Casimir bounds for Cr₈ as a ring of 8 with third-neighbour bonds

All 8 sites are Cr³⁺ (s = 3/2). H = Σ J Sᵢ·Sⱼ over 16 bonds (model values, cm⁻¹):
J = 16 on 1–4, 1–6, 2–5, 2–7, 3–6, 3–8, 4–7, 5–8
J = 12 on 1–2, 1–8, 2–3, 3–4, 4–5, 5–6, 6–7, 7–8
Bound E₀, the lowest of its 65,536 energies, by splitting H into solvable pieces.

Bounds are rounded outwards (lower ones down, upper ones up). Gaps, the slack and its shares come from the printed numbers.

If H is a sum of pieces, E₀ is at least the sum of their lowest eigenvalues. S(A) sums the spins on the sites A, so S(A)² = Σ s(s+1) + 2Σ Sᵢ·Sⱼ. Two such spins of sizes a and b, coupled to c (written a ⊗ b → c), have S(A)·S(B) = [c(c+1) − a(a+1) − b(b+1)]/2. Images are under the 16 symmetries generated by (2 8)(3 7)(4 6) and (1 2 3 4 5 6 7 8).

Minimizing each bond, E₀ ≥ −8×12×(3/2)×(3/2 + 1) − 8×16×(3/2)×(3/2 + 1) = −840. That would need S₁·S(2,4,6,8) = −4×3.75 = −15, below its minimum −10.5.

A star is a site with some of its neighbours. A linear program shares the couplings among stars:
  4 S₁·S(2,4,6,8) ≥ −4×(3/2)×(6 + 1) = −42 [8 images]
  2 S₁·S(2,4,6) ≥ −2×(3/2)×(9/2 + 1) = −16.5 [16 images]
Pairs in several pieces get their full J: 2×4 + 2×2 = 12 on 1–2; 2×4 + 4×2 = 16 on 1–4 (and pairs equivalent by symmetry). So E₀ ≥ −8×42 − 16×16.5 = −600. Bicliques such as S(1,3,5,7)·S(2,4,6,8) gain nothing.

Any state's mean energy bounds E₀ from above. A collinear state with 2, 4, 6, 8 down satisfies every bond and gives −8×36 − 8×27 = −504. In a coupled state Sᵢ acts as gᵢS(A) (projection theorem), with g = 1 at first. Joining A to B adds the energy K times the product S(A)·S(B), where K = Σ J gᵢgⱼ over the bonds between them:
  Align S(1,3,5,7) to 6: g = 1/4.
  Align S(2,4,6,8) to 6: g = 1/4.
  S(1,3,5,7) with S(2,4,6,8), 6 ⊗ 6 → 0: product (0 − 42 − 42)/2 = −42, K = 8×12×(1/4)×(1/4) + 8×16×(1/4)×(1/4) = 14, energy −588.
So E₀ ≤ −588, with S = 0.

method | certified E₀ | relative gap to −589.014
16 bonds | ≥ −840.00 | 43%
+ 88 stars | ≥ −600.00 | 1.9%
+ 121 bicliques | ≥ −600.00 | 1.9%
+ mixtures of S(A)², S(B)², S(A)·S(B) (<0.1 s) | ≥ −600.00 | 1.9%
SDP, ⟨O†O⟩ ≥ 0 for O linear in the spins (4 moments, <0.1 s) | ≥ −840.01 | 43%
SDP, O quadratic (42 moments, <0.1 s) | ≥ −589.086 | 0.012%
collinear | ≤ −504.00 | 14%
coupled | ≤ −588.00 | 0.17%
matrix-product state (41 multiplets kept, S = 0, 0.5 s) | ≤ −589.014 | 0

Uncertified ⟨Sᵢ·Sⱼ⟩, averaged over images, in the matrix-product state (coupled state in brackets): −2.56 (−2.63) on 1–2, −2.68 (−2.63) on 1–4. The last split's slack, −589.014 + 600 = 10.986, divides among its pieces by how far their means in that state (from unrounded correlations) exceed their minima:
piece | mean | minimum | share with images
2 S₁·S(2,4,6) | −15.85 | −16.5 | 95%
4 S₁·S(2,4,6,8) | −41.927 | −42 | 5%